Spectral gap of a quantum graph with 14 vertices and 22 wires

The wires are AC, BG, BH, CD, EF, EG, EK, FH, FI, FL, GM, HJ, IL, JN of length 1; AB, AD, CF, DE, DK, HL, IK, JK of length 2. The Hamiltonian is −d²/dx², with ψ continuous and outgoing slopes that add up to zero at each vertex, so λ₁ = 0. Bound the gap λ₂. How far does it rise when two vertices are merged?

Bounds are rounded outwards (lower ones down, upper ones up). Percentages and ratios come from the printed bounds.

Cutting GM or JN disconnects the graph, so rearrangement compares it only with an interval of the same length 30 (Nicaise): λ₂ ≥ π²/900 ≥ 0.0109.

From above, take ψ linear on each wire, with A = −12, B = −1, C = −10, D = −10, E = 0, F = 4, G = −1, H = 6, I = 6, J = 10, K = 2, L = 7, M = −1, N = 12.

wire | ℓ | ∫ψ′² | ∫ψ | ∫ψ²
AB | 2 | 121/2 | −13 | 314/3
AC | 1 | 4 | −11 | 364/3
AD | 2 | 2 | −22 | 728/3
BG | 1 | 0 | −1 | 1
BH | 1 | 49 | 5/2 | 31/3
CD | 1 | 0 | −10 | 100
CF | 2 | 98 | −6 | 152/3
DE | 2 | 50 | −10 | 200/3
DK | 2 | 72 | −8 | 56
EF | 1 | 16 | 2 | 16/3
EG | 1 | 1 | −1/2 | 1/3
EK | 1 | 4 | 1 | 4/3
FH | 1 | 4 | 5 | 76/3
FI | 1 | 4 | 5 | 76/3
FL | 1 | 9 | 11/2 | 31
GM | 1 | 0 | −1 | 1
HJ | 1 | 16 | 8 | 196/3
HL | 2 | 1/2 | 13 | 254/3
IK | 2 | 8 | 8 | 104/3
IL | 1 | 1 | 13/2 | 127/3
JK | 2 | 32 | 12 | 248/3
JN | 1 | 4 | 11 | 364/3
all | 30 | 435 | −3 | 1274

With its mean removed, λ₂ ≤ 435/(1274 − (−3)²/30) = 4350/12737 ≤ 0.3416.

On all such functions, ∫ψ′² − 0.33∫ψ² has the diagonal (1.45, 2.06, 2.06, 1.73, 2.95, 3.84, 2.67, 2.95, 2.06, 2.06, 1.73, 2.06, 0.89, 0.89) and the off-diagonals −1.055 for ℓ = 1 and −0.61 for ℓ = 2. Of its pivots 1.45, 1.80, 1.18, −0.625, 3.55, 4.54, 2.25, 2.53, 1.80, 1.62, 1.75, 0.542, 0.365, 0.077, one is negative, so these functions' gap exceeds 0.33. The rest of a general ψ vanishes at the vertices, adds its energy without a cross term, and costs at least π²/4. By Cauchy–Schwarz, 1/λ₂ ≤ 1/0.33 + 4/π², so λ₂ ≥ 0.2910. Dividing the wires into equal elements, the same two arguments give:

length | nodes | lower | upper | width/upper | time
1 | 22 | 0.315 | 0.327 | 3.7% | 3 ms
1/2 | 52 | 0.3173 | 0.3199 | 0.81% | 5 ms
1/4 | 112 | 0.31765 | 0.31830 | 0.20% | 10 ms
1/8 | 232 | 0.31774 | 0.31791 | 0.053% | 40 ms

On a wire of length ℓ, a solution of energy k² is fixed by its end values, which allows an exact count. The number of levels below k² is Σ⌊kℓ/π⌋ plus the number of negative Gaussian pivots of the vertex matrix with diagonal Σ cot kℓ and off-diagonals −1/sin kℓ.

Here every kℓ is below π, so only the pivots count.

k | pivots, A to N | count
0.56371 | 2.53, 3.15, 2.04, −1.43, 6.08, 7.75, 3.90, 4.37, 3.17, 2.83, 2.87, 0.784, 0.643, 8.3×10⁻⁵ | 1
0.56372 | 2.53, 3.15, 2.04, −1.43, 6.08, 7.75, 3.90, 4.37, 3.17, 2.83, 2.87, 0.784, 0.643, −0.00012 | 2

The count alone gives 0.317768 ≤ λ₂ ≤ 0.317781, and its lower bound is 29 times the first one.

Merging is one constraint, so the new gap lies between λ₂ and λ₃. The same count gives λ₃ ≤ 0.5208, and is repeated for seven of the 91 pairs, starting where the trial ψ differs most.

merged | trial ψ at its vertices | new λ₂ ≥ | new λ₂ ≤ | change of midpoint
A with N | −12, 12 | 0.42659 | 0.42660 | +34%
C with I | −10, 6 | 0.43883 | 0.43884 | +38%
A with B | −12, −1 | 0.37591 | 0.37592 | +18%
C with M | −10, −1 | 0.33164 | 0.33165 | +4.4%
H with M | 6, −1 | 0.32740 | 0.32741 | +3.0%
H with J | 6, 10 | 0.32572 | 0.32573 | +2.5%
F with I | 4, 6 | 0.32467 | 0.32468 | +2.2%

Among these, the largest rise is 38%, for C with I.